An exciton in an anisotropic sheet

The reduced masses along x and y are 1 and 2. In effective atomic units H = ½p_x² + 0.25p_y² − 1/r. Enclose E, the second level with even parity under x → −x and even parity under y → −y, in the 2D continuum.

Bounds are rounded outwards (lower ones down, upper ones up). Gaps and percentages come from the printed numbers.

Lowering every inverse mass to 0.5 leaves a Coulomb level with n = 3/2, so E ≥ −1/(2·0.5·1.5²) ≥ −0.4445.

To prove E ≥ ε, show that H − ε has at most one negative eigenvalue. For a share t of the kinetic energy, write H − ε = [t(p² + λ²)/2 − 1/r] + W. The bracket is diagonal in the Sturmians, which are Coulomb functions with the common exponent λ and ⟨1/r⟩ = 1. Its entries are tλn − 1, with n = radial nodes + |m| + ½, so only the first few are negative. W is a sum of squares ‖Xψ‖². Projecting each Xψ on a few Sturmians can only lower it, and leaves a finite matrix (Bazley–Fox).

Take t = 0.5, λ = 1.2 and ε = −0.3601, so that W = 0.25p_x² + 0.0001. Drop the last term, which is positive. Let c₁ to c₁₂ be ψ's coefficients on (n, abs(m)) = (1/2, 0), (3/2, 0), (5/2, 0), (5/2, 2), (7/2, 0), (7/2, 2), (9/2, 0), (9/2, 2), (9/2, 4), (11/2, 0), (11/2, 2), (11/2, 4). The bracket is nonnegative on all others, and on these it gives
  −0.7c₁² − 0.1c₂² + 0.5c₃² + 0.5c₄² + 1.1c₅² + 1.1c₆² + 1.7c₇² + 1.7c₈² + 1.7c₉² + 2.3c₁₀² + 2.3c₁₁² + 2.3c₁₂².
Projected on n ≤ 9/2, the term in p_x² adds
  0.07000(c₁ + (6/7)c₂ − (5/14)c₃ − (25√3/28)c₄ − (1/2)c₅ − (√15/4)c₆ − (9/14)c₇ − (9√5/28)c₈ − (5/14)c₁₀ − (√105/28)c₁₁)²
  + 0.1286(c₂ + (3/4)c₃ + (√3/8)c₄ − (7/12)c₅ − (7√15/24)c₆ − (3/4)c₇ − (3√5/8)c₈ − (5/12)c₁₀ − (√105/24)c₁₁)²
  + 0.1688(c₃ + (√3/6)c₄ + (5/9)c₅ + (√15/18)c₆ − c₇ − (√5/2)c₈ − (5/9)c₁₀ − (√105/18)c₁₁)²
  + 0.1808(c₄ + (7√5/45)c₆ − (√15/15)c₈ − (2√105/15)c₉ − (√35/45)c₁₁ − (2√105/45)c₁₂)²
  + 0.1667(c₅ + (√15/10)c₆ − c₁₀ − (√105/10)c₁₁)²
  + 0.1750(c₆ − (√7/7)c₁₁ − (2√21/7)c₁₂)².
The sum has the diagonal −0.630, 0.0800, 0.750, 0.868, 1.38, 1.56, 1.97, 2.05, 2.04, 2.55, 2.59, 2.64. Eliminating c₁₂ down to c₁ gives the pivots 2.64, 2.59, 2.52, 2.03, 2.03, 1.91, 1.52, 1.33, 0.823, 0.680, 0.024, −0.712. With only one negative pivot, E ≥ −0.3601.

Now every square is projected on n ≤ N + 1 and abs(m) ≤ max abs(m) + 1. The upper bound is Rayleigh–Ritz's on n ≤ N, with its own λ, and both are checked in interval arithmetic.
N | max abs(m) | functions | λ | t | lower | upper | gap/binding | seconds, given λ
3/2 | 1 | 2 | 1.2 | 0.49 | −0.381 | −0.296 | 0.27 | 0.03
5/2 | 2 | 4 | 1.2 | 0.49 | −0.359 | −0.302 | 0.18 | 0.03
9/2 | 4 | 9 | 1.2 | 0.47 | −0.339 | −0.3162 | 0.071 | 0.03
13/2 | 6 | 16 | 1.2 | 0.45 | −0.332 | −0.3181 | 0.044 | 0.06
19/2 | 9 | 30 | 1.2 | 0.45 | −0.3256 | −0.31903 | 0.021 | 0.05
27/2 | 10 | 54 | 1.2 | 0.44 | −0.3228 | −0.31920 | 0.011 | 0.06
39/2 | 12 | 98 | 1.2 | 0.44 | −0.3211 | −0.31926 | 0.0058 | 0.08
55/2 | 15 | 168 | 1.2 | 0.44 | −0.32020 | −0.31928 | 0.0029 | 0.1
79/2 | 19 | 310 | 1.2 | 0.44 | −0.31975 | −0.31928 | 0.0015 | 0.3
111/2 | 24 | 572 | 1.2 | 0.44 | −0.31953 | −0.31929 | 7.5e-4 | 0.7
The binding energy obeys 0.31929 ≤ −E ≤ 0.31953, and relative gaps use its lower end. The earlier lower bounds fall short of the best upper one by 39% (heaviest mass) and 13% (the worked projection).

At N = 79/2 and ε = −0.31975, W = 0.28p_x² + 0.03p_y² + 0.00295. Without the term in p_x², the bound is −0.48; without p_y², the bound is −0.343.

Keeping only the lowest angular momenta, at N = 79/2 and the same λ, with t searched afresh:
max abs(m) | its weight in ψ at N = 111/2 (uncertified) | lower | upper
0 | 0.9814 | −0.3275 | −0.296
2 | 0.0180 | −0.32002 | −0.3182
4 | 5.5e-4 | −0.31975 | −0.31925
6 | 1.5e-5 | −0.31975 | −0.31928
8 | 4.0e-7 | −0.31975 | −0.31928

The best Ritz function's moments (uncertified) are ⟨1/r⟩ ≈ 0.639, ⟨x²⟩ ≈ 3.75, ⟨y²⟩ ≈ 3.35, ⟨p_x²⟩ ≈ 0.291 and ⟨p_y²⟩ ≈ 0.694.

Other levels, bounded the same way:
sector | level | lower | upper | level − E ≥ | ≤
even in x, odd in y | 1 | −0.36813 | −0.36812 | −0.04884 | −0.04859
odd in x, even in y | 1 | −0.26051 | −0.26050 | 0.05878 | 0.05903
odd in x, odd in y | 1 | −0.11061 | −0.11059 | 0.20868 | 0.20894
even in x, even in y | 1 | −2.79604 | −2.79515 | −2.47675 | −2.47562

Varying the mass along y:
mass along y | binding at least | at most
0.6 | 0.17365 | 0.17377
1.4 | 0.26395 | 0.26407
2 | 0.31929 | 0.31953
2.8 | 0.38434 | 0.38484